Rydberg blockade on a 12-site fragment of the face-centred cubic lattice, at detuning Δ = 4

Among 12 atoms, the blockaded pairs are 1–2, 1–5, 1–6, 2–5, 2–6, 3–7, 3–8, 4–5, 4–8, 4–9, 5–6, 5–9, 5–10, 6–10, 7–8, 7–11, 7–12, 8–9, 8–11, 8–12, 11–12. No such pair may be doubly excited. In units of half the Rabi frequency, H = −Σ σˣᵢ − Δk on the allowed configurations, where k counts excited atoms and Δ = 4. Bound the lowest energy E₀.

Bounds, including those on Hψ/ψ, ⟨k⟩ and the cliques' levels, are rounded outwards (lower ones down, upper ones up). Widths come from the printed bounds.

Keeping the blockade only inside the cliques {1,2,5,6}, {3}, {4,9}, {7,8,11,12}, {10} enlarges the space, which can only lower the energy. Each clique is then a superatom whose drive grows as √size, with lowest level −(4 + √(16 + 4×4))/2 > −4.829, −(4 + √(16 + 4×2))/2 > −4.45 and −(4 + √(16 + 4×1))/2 > −4.237, so E₀ ≥ −2×4.829 − 4.45 − 2×4.237 = −22.582.

Off-diagonal elements are ≤ 0, so E₀ ≥ min Hψ/ψ for any ψ > 0 (Barta). The N(k) configurations with k excitations leave at most F(k) atoms free to be excited. Take ψ = 1.88ᵏ. Then Hψ/ψ (last column) is lowest for an excited set that leaves the most free:
k | N | such a set | its free atoms | F | −k/1.88 − 4k − 1.88F ≥
0 | 1 | {} | {1…12} | 12 | −22.56
1 | 12 | {3} | {1,2,4,5,6,9,10,11,12} | 9 | −21.46
2 | 45 | {1,10} | {3,4,7,8,9,11,12} | 7 | −22.23
3 | 60 | {1,3,10} | {4,9,11,12} | 4 | −21.12
4 | 36 | {1,3,4,10} | {11,12} | 2 | −21.89
5 | 8 | {1,3,4,10,11} | {} | 0 | −22.66
So this ψ gives E₀ ≥ −22.66. From above, ψ = 3.7ᵏ weights the rows by N×13.69ᵏ, mostly k = 3 (2.9%), k = 4 (24.0%) and k = 5 (72.9%). The unrounded weights give ⟨k⟩ ≥ 4.696, so E₀ ≤ −(4 + 2/3.7)⟨k⟩ ≤ −21.32.

Now let ψ be any function of k. Barta gives E₀ ≥ −22.27 if every ratio r(k) = ψ(k+1)/ψ(k) has F(k)r(k) ≤ 22.27 − 4k − k/r(k−1). Rounding each down:
  r(0) = 22.27/12 → 1.855
  r(1) = (22.27 − 4 − 1/1.855)/9 → 1.97
  r(2) = (22.27 − 8 − 2/1.97)/7 → 1.893
  r(3) = (22.27 − 12 − 3/1.893)/4 → 2.171
  r(4) = (22.27 − 16 − 4/2.171)/2 → 2.213
and finally 22.27 − 20 − 5/2.213 ≈ 0.011 ≥ 0. This is a tridiagonal eigenproblem with squared off-diagonals (k+1)F(k) = 12, 18, 21, 16, 10. Rayleigh's upper bound replaces F(k) by its mean (k+1)N(k+1)/N(k), giving 12, 2²×45/12 ≈ 15.0, 3²×60/45 ≈ 12.0, 4²×36/60 ≈ 9.60, 5²×8/36 ≈ 5.56.

Or each excited atom brings its own factor:
atoms | neighbours | factor | true occupation ≈
3, 10 | 3: {7,8} | 3.9 | 0.95
1, 2, 11, 12 | 1: {2,5,6} | 2.22 | 0.45
4, 9 | 4: {5,8,9} | 2.22 | 0.45
6, 7 | 6: {1,2,5,10} | 0.21 | 0.0002
5, 8 | 5: {1,2,4,6,9,10} | 0.14 | <0.0001
Of the 162 configurations, none is worse than the first of these three:
  {5,8} excited, none free: −8 − 2/0.14 ≥ −22.286
  {4,6,7} excited, none free: −12 − 1/2.22 − 2/0.21 ≥ −21.975
  {6,7} excited, {4,9} free: −8 − 2/0.21 − 2×2.22 ≥ −21.964
So E₀ ≥ −22.286, against −22.66 with one factor.

Barta's and Rayleigh's bounds, each optimized separately, with parameters counted after symmetry and widths relative to the 1.82283 that driving provably gains below −20:
  ψ(k), from the two tridiagonal eigenvalues (5 parameters): [−22.2630, −21.3287], 51%
  a factor per excited atom (5 parameters): [−21.8614, −21.8227], 2.1%
  × a function of k (9 parameters): [−21.8322, −21.8227], 0.52%
  × a factor per free atom (12 parameters): [−21.82295, −21.82283], 0.0066%
  × second-neighbour pair factors (15 parameters): [−21.822834, −21.822830], <0.001%
  eigenvector (all 162 configurations): [−21.822831, −21.822830]

Eigenvectors also give E₀ ≥ −20.6735 at Δ = 3.75 and −22.9816 at 4.25. By concavity in Δ, the ground state's ⟨k⟩ lies between 4(21.82283 − 20.6735) = 4.59732 and 4(22.9816 − 21.82283) = 4.63508. So a measurement finds one of the 8 maximum independent sets with probability ≥ ⟨k⟩ − 4 ≥ 0.59732 (numerically 0.67).